Handy–Bessis bounds for the well x⁸ + 0.25x⁶

A particle on the whole line has H = ½p² + V, with V = x⁸ + 0.25x⁶ and ħ = m = 1. Bound the lowest level, E₀.

Bounds, including derived ones, are rounded outwards (lower ones down, upper ones up). Widths come from the printed numbers.

The lowest state has no node, so μₜ = ∫xᵗψ dx are the moments of a positive measure. For a test function h, (H − E)h = R with
  R = −0.5h″ + (x⁸ + 0.25x⁶ − E)h.
At E = E₀, ∫Rψ dx = 0. Taking h = xᵗ for even t gives
  μₜ₊₈ + 0.25μₜ₊₆ − Eμₜ − 0.5t(t − 1)μₜ₋₂ = 0
With μ₀ = 1, in terms of E, μ₂, μ₄ and μ₆,
  μ₈ = E − 0.25μ₆
  μ₁₀ = (16 − 4E + 16Eμ₂ + μ₆)/16
  μ₁₂ = (−16 + 4E + 384μ₂ − 16Eμ₂ + 64Eμ₄ − μ₆)/64
  μ₁₄ = (16 − 4E − 384μ₂ + 16Eμ₂ + 3840μ₄ − 64Eμ₄ + μ₆ + 256Eμ₆)/256
  μ₁₆ = (−16 + 4E + 1024E² + 384μ₂ − 16Eμ₂ − 3840μ₄ + 64Eμ₄ + 28671μ₆ − 512Eμ₆)/1024

Their Hankel matrix must be positive. For instance,
  μ₄μ₈ − μ₆² = Eμ₄ − 0.25μ₄μ₆ − μ₆² ≥ 0
  μ₆μ₁₀ − μ₈² = −E² + μ₆ + 0.25Eμ₆ + Eμ₂μ₆ ≥ 0
Where that fails, some h has R > 0, which the integral above forbids at E₀. At E = 0.5,
  h = x⁴ − 6x² + 9.6
  h″ = 12x² − 12
  R = x¹² − 5.75x¹⁰ + 8.1x⁸ + 2.4x⁶ − 0.5x⁴ − 3x² + 1.2
R is positive, with minimum 0.20 at x ≈ ±0.676. As h > 0 too, the local energy E + R/h exceeds E, and E₀ > 0.5 (Barta).
At E = 0.66,
  h = x⁶ + 2x⁴ − 24x² + 36
  h″ = 30x⁴ + 24x² − 48
  R = x¹⁴ + 2.25x¹² − 23.5x¹⁰ + 30x⁸ + 8.34x⁶ − 16.32x⁴ + 3.84x² + 0.24
R is positive, with minimum 0.23 at x ≈ ±0.648. Also h > 0, so E₀ > 0.66.
At E = 1,
  h = x⁶ − 10x⁴ + 40x² − 41
  h″ = 30x⁴ − 120x² + 80
  R = x¹⁴ − 9.75x¹² + 37.5x¹⁰ − 31x⁸ − 11.25x⁶ − 5x⁴ + 20x² + 1
R is positive, with minimum 1.0 at x = 0. Here h changes sign at x ≈ ±1.23. Kept only where h < 0, so that hR < 0, the test function is a trial state of energy below E, so E₀ < 1.
At E = 0.79,
  h = x⁸ − 5x⁶ − 5x⁴ + 60x² − 78
  h″ = 56x⁶ − 150x⁴ − 60x² + 120
  R = x¹⁶ − 4.75x¹⁴ − 6.25x¹² + 58.75x¹⁰ − 63.79x⁸ − 43.55x⁶ + 78.95x⁴ − 17.4x² + 1.62
R is positive, with minimum 0.58 at x ≈ ±0.355. Here h changes sign at x ≈ ±1.48, so E₀ < 0.79.
The table has the best bounds found as more moments are used, each with an exactly checked h. Diagonalization guides the search for E. The interval's width is relative to the first excitation energy, E₁ − E₀ ≈ 2.10.

moments up to | largest parity block | E₀ | width | seconds
x⁸ | 3 | ≥ −0.1 | — | 0.02
x¹⁰ | 3 | ≥ −0.1 | — | 0.02
x¹² | 4 | ≥ 0.56 | — | 0.03
x¹⁴ | 4 | [0.68, 0.91] | 0.11 | 0.03
x¹⁶ | 5 | [0.68, 0.773] | 0.044 | 0.03
x²⁰ | 6 | [0.729, 0.753] | 0.011 | 0.05
x²⁴ | 7 | [0.7302, 0.7353] | 0.0024 | 0.05
x²⁸ | 8 | [0.73442, 0.7352] | 3.7×10⁻⁴ | 0.07
x³² | 9 | [0.73449, 0.734611] | 5.8×10⁻⁵ | 0.08
x⁴⁰ | 11 | [0.7345739, 0.7345759] | 9.5×10⁻⁷ | 0.1

Any positive factor may multiply both the measure and the test function, which changes the recursion. With moments up to x¹⁴, and factors scaled to the diagonalized state's size:

factor | E₀ | width
exp(−0.4x²) | [0.67, 0.97] | 0.14
exp(−x²) | [0.56, 0.83] | 0.13
exp(−3x²) | [0.68, 1.09] | 0.20
exp(−0.4x⁴) | [0.54, 0.81] | 0.13
exp(−x⁴) | [−126.8, 0.86] | 61
exp(−2x⁴) | ≤ 1.10 | —

None of these factors narrows the interval.

Let E* be the lowest level for odd states. With test functions x h,
  R = −0.5h″ − x⁻¹h′ + (x⁸ + 0.25x⁶ − E)h
  μₜ₊₈ + 0.25μₜ₊₆ − Eμₜ − 0.5t(t + 1)μₜ₋₂ = 0
  μ₈ = E − 0.25μ₆
  μ₁₀ = (48 − 4E + 16Eμ₂ + μ₆)/16
  μ₁₂ = (−48 + 4E + 640μ₂ − 16Eμ₂ + 64Eμ₄ − μ₆)/64
At E = 2.7,
  h = x¹⁰ − 10x⁸ + 20x⁶ + 100x⁴ − 450x² + 492
  h′ = 10x⁹ − 80x⁷ + 120x⁵ + 400x³ − 900x
  h″ = 90x⁸ − 560x⁶ + 600x⁴ + 1200x² − 900
  R = x¹⁸ − 9.75x¹⁶ + 17.5x¹⁴ + 105x¹² − 427.7x¹⁰ + 351.5x⁸ + 429x⁶ − 690x⁴ + 215x² + 21.6
R is positive, with minimum 5.2 at x ≈ ±0.891. Also h > 0, so E* > 2.7.
At E = 2.93,
  h = x⁸ − 2x⁶ − 22x⁴ + 89.7x² − 93.8
  h′ = 8x⁷ − 12x⁵ − 88x³ + 179.4x
  h″ = 56x⁶ − 60x⁴ − 264x² + 179.4
  R = x¹⁶ − 1.75x¹⁴ − 22.5x¹² + 84.2x¹⁰ − 74.305x⁸ − 53.59x⁶ + 106.46x⁴ − 42.821x² + 5.734
R is positive, with minimum 0.59 at x ≈ ±0.529. Here h changes sign at x ≈ ±1.53, so E* < 2.93.
Moments up to x⁴⁰ put E* in [2.8395703, 2.839579], and E* − E₀ in [2.1049944, 2.1050051].